Flux 0 or π in the extended Hubbard model on the chain of linked squares

Spin-½ electrons move on an infinite one-dimensional lattice with sites A, B, C and D in each cell. Each cell's bonds, with the far end's cell offset in brackets, are of two types:
  α (in squares): A–B, A–C, B–D, C–D
  β (links): D–A(1)
Coordination numbers are 3 for A and D, and 2 for B and C.

  H = Σ_bonds [−t T_ij + V n_i n_j] + Σ_sites U d_i,

with T_ij = Σ_σ (c†_iσ c_jσ + h.c.), n_i = n_i↑ + n_i↓ and d_i = n_i↑ n_i↓. Here t = 1, V = 3 and U = 8. In a second model t has the opposite sign on C–D, in every cell. Which has the lower ground-state energy per site e, at n = 1/4, 1/2, 1, 5/4 and 3/2 electrons per site?

Bounds are rounded outwards (lower ones down, upper ones up). Gaps come from the printed numbers.

Only the product of signs around a ring matters. The mean diagonal element of the k-th power of the matrix −t_ij sums closed walks of k steps. For k = 2 to 6 it is 2.5, 0, 12.5, 0 and 68.5 in the first model, and 2.5, 0, 8.5, 0 and 32.5 in the second, so rings of four sites tell them apart.

Lower bounds come from Anderson's argument. In a symmetry-averaged state equivalent terms have equal means, so one cell of H − μ Σ n_i has the same mean as any cluster operator h with the same total coefficient for each type of term. That mean is at least the lowest level of h over all particle numbers. The equivalent sites are A ~ D and B ~ C. In the second model the symmetries may change signs of c, so within a type a hopping on a reversed bond counts with a minus sign. The coefficients are optimized on the sites B0 C0 D0 A1, and then on A0 B0 C0 D0 A1 B1 C1, there with T_ij and S_i·S_j allowed on further pairs (S_i the spin at i), in 3 s a point. Sites are named by position, so B1 is site B of cell 1. Upper bounds are from matrix-product states of bond dimension up to 56. The gap between the two is given relative to the energy that the upper bound gains over uncorrelated sites, filled at random so as to minimize just the on-site terms.

For the first model at n = 1, with sites numbered from 1 as listed, the coefficients on four sites, at μ = 10.45, round to
  h = −4(T_13 + T_23)/2 − T_34 + 14.27 d_3 + 1.73 d_4 + 16(d_1 + d_2)/2 + 12(n_1 n_3 + n_2 n_3)/2 + 3 n_3 n_4 − 18.51 n_3 − 2.39 n_4 − 20.9(n_1 + n_2)/2.
With 0, 1, 2, … electrons the lowest levels are about 0.00, −19.46, −27.95, −30.789, −30.792, −30.793, −30.797, −17.89, 8.40. The proved minimum gives e ≥ [−30.7968 + 10.45 × 4]/4 = 2.7508. A separate certificate, not shown, has less rounded coefficients, and its own minimum over all particle numbers gives 2.7521.

The table's other lower bounds, including all those on 7 sites, come from separate certificates that are not shown. Unless stated otherwise, what follows uses the better lower bound in each row.
n | model | lower bound, 4 sites | lower bound, 7 sites | upper bound | uncorrelated sites | gap
1/4 | first | −0.6404 | −0.5338 | −0.5056 | 0.2344 | 3.8%
1/4 | second | −0.6404 | −0.4517 | −0.4446 | 0.2344 | 1.0%
1/2 | first | −0.5060 | −0.4352 | −0.4248 | 0.9375 | 0.76%
1/2 | second | −0.5060 | −0.3842 | −0.3770 | 0.9375 | 0.55%
1 | first | 2.7521 | 2.9857 | 3.0152 | 3.7500 | 4.0%
1 | second | 2.7521 | 2.8340 | 2.8491 | 3.7500 | 1.7%
5/4 | first | 5.9590 | 6.2213 | 6.2939 | 7.8594 | 4.6%
5/4 | second | 5.9590 | 6.2617 | 6.2934 | 7.8594 | 2.0%
3/2 | first | 10.2967 | 10.4153 | 10.4232 | 12.4375 | 0.39%
3/2 | second | 10.2967 | 10.4209 | 10.4219 | 12.4375 | 0.050%

The second energy minus the first lies, at
  n = 1/4: between −0.4517 + 0.5056 = 0.0539 and −0.4446 + 0.5338 = 0.0892, so the first model is lower.
  n = 1/2: between −0.3842 + 0.4248 = 0.0406 and −0.3770 + 0.4352 = 0.0582, so the first model is lower.
  n = 1: between 2.8340 − 3.0152 = −0.1812 and 2.8491 − 2.9857 = −0.1366, so the second model is lower.
  n = 5/4: between 6.2617 − 6.2939 = −0.0322 and 6.2934 − 6.2213 = 0.0721, so these bounds do not decide. The trial energies differ by −0.0005.
  n = 3/2: between 10.4209 − 10.4232 = −0.0023 and 10.4219 − 10.4153 = 0.0066, so these bounds do not decide. The trial energies differ by −0.0013.
The 4-site bound has no ring in it, so it cannot tell the models apart. By continuity the two energies cross between n = 1/2 and 1.